Building Bazley's bound for ¹A₁, ³B₂ and ³A₁ in two electrons on charges 1/2, 3/2 and 1/2 (isosceles triangle with apex angle 120°, R = 3 bohr)

Two electrons move in the continuum around fixed point charges: X(1) and X(3) are each a distance R from X(2), at an angle of 120°, where R = 3. In atomic units Ĥ = h₁ + h₂ + 1/r₁₂, with h = −∇²/2 − (1/2)/r_X(1) − (3/2)/r_X(2) − (1/2)/r_X(3). Energies omit the Coulomb energy among the centres, 2·(3/4)/3 + (1/4)/5.196 ≈ 0.548. The point group is C2v, with X(1) at (0, 2.60, −0.90), X(2) at (0, 0, 0.60) and X(3) at (0, −2.60, −0.90). In each of the sectors ¹A₁ (totally symmetric), ³B₂ (transforming like y) and ³A₁, the levels are E₀ ≤ E₁ ≤ …, with each multiplet counted once. Which configurations carry the lower bound on E₀?

Bounds are rounded outwards (lower ones down, upper ones up). Gaps and percentages come from the printed numbers.

The states of h below −0.149 are counted by the eigenvalues above 1 of its Birman–Schwinger kernel. Expanding that in 1518 Sturmians, with a bound on the rest, shows that eigenvalue number 31 is at most 0.948, so there are only 30: 13×a₁ + 7×b₂ + 7×b₁ + 3×a₂. Gaussian orbitals |i⟩ approximate those, and 5×a₁ + 3×b₂ + a₂ + 2×b₁ more, marked °, allow for correlation. Bounds on their residuals prove h ≥ Σ eᵢ|i⟩⟨i| − 0.149(1 − P), where P projects on all 41. These are the main ones used below, with their radius about the centre of charge, their mean inverse distance from each kind of centre (which shows where they sit) and their e:

orbital | √⟨r²⟩ | ⟨1/r_X(1)⟩ | ⟨1/r_X(2)⟩ | e
1a₁ | 1.28 | 0.34 | 1.50 | −1.4604
1b₂ | 2.97 | 0.45 | 0.41 | −0.6680
2a₁ | 3.00 | 0.43 | 0.46 | −0.6507
3a₁ | 3.7 | 0.25 | 0.43 | −0.5136
4a₁ | 4.5 | 0.30 | 0.27 | −0.3668
2b₂ | 4.4 | 0.29 | 0.30 | −0.3620
5a₁ | 5.4 | 0.22 | 0.26 | −0.3168
3b₂ | 6.2 | 0.21 | 0.22 | −0.3063
6a₁ | 6.0 | 0.20 | 0.23 | −0.3005
7a₁ | 7.4 | 0.15 | 0.22 | −0.2615
7b₂ | 11 | 0.13 | 0.13 | −0.1771
13a₁ | 12 | 0.10 | 0.13 | −0.1583
9b₂° | 5.3 | 0.34 | 0.55 | −0.0225
18a₁° | 4.2 | 0.30 | 1.43 | 0.0523

Without repulsion a configuration has its bare energy, the sum of its e. A state with an electron outside P is only known to lie above −1.4604 − 0.149 = −1.6094, a ceiling on every bound from these orbitals. Bazley's projection restores part of the repulsion: by Cauchy–Schwarz, 1/r₁₂ is at least the operator that is (Q r₁₂ Q)⁻¹ on a set Q of configurations and 0 elsewhere, so that replacement lowers every level. A bound is set either by an eigenvalue of the matrix inside Q or by something left outside. Q starts from the lowest configuration. Each later step adds the lowest one outside if that holds the bound down, and otherwise the one that gains most at that step. The first few give a certificate: with their bare energies D on a diagonal and a rounded matrix M ≥ Q r₁₂ Q, completing squares in D + M⁻¹ − x leaves as many negative ones as there are eigenvalues below x. That is done with the exact M⁻¹ and shown rounded, without terms under 0.0005, and rounding M and x can leave it a little below the table's row for the same configurations. The conclusions use each table's last row, and not these short certificates.

¹A₁ has 18·19/2 (a₁⊗a₁) + 10·11/2 (b₂⊗b₂) + 9·10/2 (b₁⊗b₁) + 4·5/2 (a₂⊗a₂) = 281 configurations. From above, 256 correlated Gaussians give −2.1394, which leaves 0.7814 to recover from bare (1a₁)².

added to Q | its bare energy | bound set by | E₀ ≥ | recovered
(1a₁)² | −1.4604 − 1.4604 = −2.9208 | Q's matrix | −2.2377 | 87.4%
1a₁ 18a₁° | −1.4604 + 0.0523 = −1.4081 | Q's matrix | −2.2298 | 88.4%
1a₁ 3a₁ | −1.4604 − 0.5136 = −1.9740 | Q's matrix | −2.2226 | 89.4%
1a₁ 2a₁ | −1.4604 − 0.6507 = −2.1111 | Q's matrix | −2.2172 | 90.0%
1a₁ 7a₁ | −1.4604 − 0.2615 = −1.7219 | Q's matrix | −2.2145 | 90.4%
1a₁ 13a₁ | −1.4604 − 0.1583 = −1.6187 | Q's matrix | −2.2119 | 90.7%
1a₁ 6a₁ | −1.4604 − 0.3005 = −1.7609 | Q's matrix | −2.2104 | 90.9%
all 281 |  | Q's matrix | −2.1766 | 95.2%

For the first three, with x = −2.224:

rows of M | rows of M⁻¹, to four decimals | diagonal of D + M⁻¹ − x
1.465  −0.263  −0.303 | 0.7120  0.0757  0.0765 | 0.0152
−0.263  2.923  −0.446 | 0.0757  0.3575  0.0559 | 1.1734
−0.303  −0.446  3.261 | 0.0765  0.0559  0.3214 | 0.5714

The quadratic form is about 1.173(v₂ + 0.065v₁ + 0.048v₃)² + 0.569(v₃ + 0.128v₁)² + 0.0010v₁². Outside Q nothing is below 1a₁ 2a₁ at −2.1111, so E₀ ≥ −2.224, against the table's −2.2226.

³B₂ has 18·10 (a₁⊗b₂) + 9·4 (b₁⊗a₂) = 216 configurations. From above, 256 correlated Gaussians give −1.7938, which leaves 0.3346 to recover from bare 1a₁ 1b₂.

added to Q | its bare energy | bound set by | E₀ ≥ | recovered
1a₁ 1b₂ | −1.4604 − 0.6680 = −2.1284 | 1a₁ 2b₂ | −1.8224 | 91.5%
1a₁ 2b₂ | −1.4604 − 0.3620 = −1.8224 | Q's matrix | −1.8119 | 94.6%
1b₂ 3a₁ | −0.6680 − 0.5136 = −1.1816 | Q's matrix | −1.8100 | 95.2%
1a₁ 3b₂ | −1.4604 − 0.3063 = −1.7667 | Q's matrix | −1.8084 | 95.6%
1a₁ 9b₂° | −1.4604 − 0.0225 = −1.4829 | Q's matrix | −1.8071 | 96.0%
1b₂ 2a₁ | −0.6680 − 0.6507 = −1.3187 | Q's matrix | −1.8059 | 96.4%
1a₁ 7b₂ | −1.4604 − 0.1771 = −1.6375 | Q's matrix | −1.8049 | 96.7%
all 216 |  | Q's matrix | −1.7968 | 99.1%

For the first three, with x = −1.811:

rows of M | rows of M⁻¹, to four decimals | diagonal of D + M⁻¹ − x
3.16  −0.38  −0.35 | 0.3226  0.0286  0.0240 | 0.0052
−0.38  4.31  −0.03 | 0.0286  0.2346  0.0036 | 0.2232
−0.35  −0.03  4.73 | 0.0240  0.0036  0.2132 | 0.8426

The quadratic form is about 0.843(v₃ + 0.029v₁ + 0.004v₂)² + 0.223(v₂ + 0.128v₁)² + 0.0008v₁². Outside Q nothing is below 1a₁ 3b₂ at −1.7667, so E₀ ≥ −1.811, against the table's −1.8100.

³A₁ has 18·17/2 (a₁⊗a₁) + 10·9/2 (b₂⊗b₂) + 9·8/2 (b₁⊗b₁) + 4·3/2 (a₂⊗a₂) = 240 configurations. From above, 256 correlated Gaussians give −1.7914, which leaves 0.3197 to recover from bare 1a₁ 2a₁.

added to Q | its bare energy | bound set by | E₀ ≥ | recovered
1a₁ 2a₁ | −1.4604 − 0.6507 = −2.1111 | 1a₁ 3a₁ | −1.9740 | 42.9%
1a₁ 3a₁ | −1.4604 − 0.5136 = −1.9740 | 1a₁ 4a₁ | −1.8272 | 88.8%
1a₁ 4a₁ | −1.4604 − 0.3668 = −1.8272 | Q's matrix | −1.8075 | 95.0%
1a₁ 18a₁° | −1.4604 + 0.0523 = −1.4081 | Q's matrix | −1.8063 | 95.3%
1a₁ 6a₁ | −1.4604 − 0.3005 = −1.7609 | Q's matrix | −1.8052 | 95.7%
2a₁ 3a₁ | −0.6507 − 0.5136 = −1.1643 | Q's matrix | −1.8043 | 96.0%
1a₁ 5a₁ | −1.4604 − 0.3168 = −1.7772 | Q's matrix | −1.8036 | 96.2%
all 240 |  | Q's matrix | −1.7943 | 99.1%

For the first four, with x = −1.809:

rows of M | rows of M⁻¹, to four decimals | diagonal of D + M⁻¹ − x
3.29  −0.22  −0.03  0.24 | 0.3067  0.0173  0.0020  −0.0221 | 0.0046
−0.22  3.42  −0.01  −0.37 | 0.0173  0.2973  0.0009  0.0348 | 0.1323
−0.03  −0.01  4.43  −0.02 | 0.0020  0.0009  0.2258  0.0014 | 0.2076
0.24  −0.37  −0.02  3.04 | −0.0221  0.0348  0.0014  0.3349 | 0.7358

The quadratic form is about 0.736(v₄ − 0.030v₁ + 0.047v₂ + 0.002v₃)² + 0.208(v₃ + 0.010v₁ + 0.004v₂)² + 0.131(v₂ + 0.141v₁)² + 0.0014v₁². Outside Q nothing is below 1a₁ 5a₁ at −1.7772, so E₀ ≥ −1.809, against the table's −1.8063.

Taking out of the full Q every configuration with an orbital of one symmetry lowers the bounds by:

orbitals | ¹A₁ | ³B₂ | ³A₁
a₁ | 0.7442 (to bare (1a₁)²) | 0.3316 (to bare 1a₁ 1b₂) | 0.3168 (to bare 1a₁ 2a₁)
b₂ | 0.0088 | 0.3316 (to bare 1a₁ 1b₂) | 0.0027
b₁ | 0.0081 | 0.0011 | 0.0011
a₂ | 0.0002 | 0.0011 | 0.0001

The full bounds took 24 s. In the vector that attains each (uncertified), the slack comes from the projected repulsion and from replacing h by e. Those two parts reach from the unrounded bound up to that vector's own true energy, and so need not add up to the gap to the Gaussians' upper bound. That gap is also given relative to the ionization energy (the ion's ground energy, from a separate trial function, less this level's upper bound: −1.460 + 2.139 = 0.679 for ¹A₁, −1.460 + 1.793 = 0.333 for ³B₂, −1.460 + 1.791 = 0.331 for ³A₁).

sector | leading weights | true − projected repulsion | ⟨h₁ + h₂⟩ − bare | gap
¹A₁ | (1a₁)² 0.899, 1a₁ 2a₁ 0.057, 1a₁ 3a₁ 0.023 | 0.6857 − 0.6447 = 0.0410 | 0.0070 | 0.0372 (5.5%)
³B₂ | 1a₁ 1b₂ 0.922, 1a₁ 3b₂ 0.047, 1a₁ 2b₂ 0.020 | 0.3029 − 0.3005 = 0.0024 | 0.0022 | 0.0030 (0.90%)
³A₁ | 1a₁ 2a₁ 0.906, 1a₁ 5a₁ 0.031, 1a₁ 6a₁ 0.027 | 0.2884 − 0.2863 = 0.0021 | 0.0036 | 0.0029 (0.88%)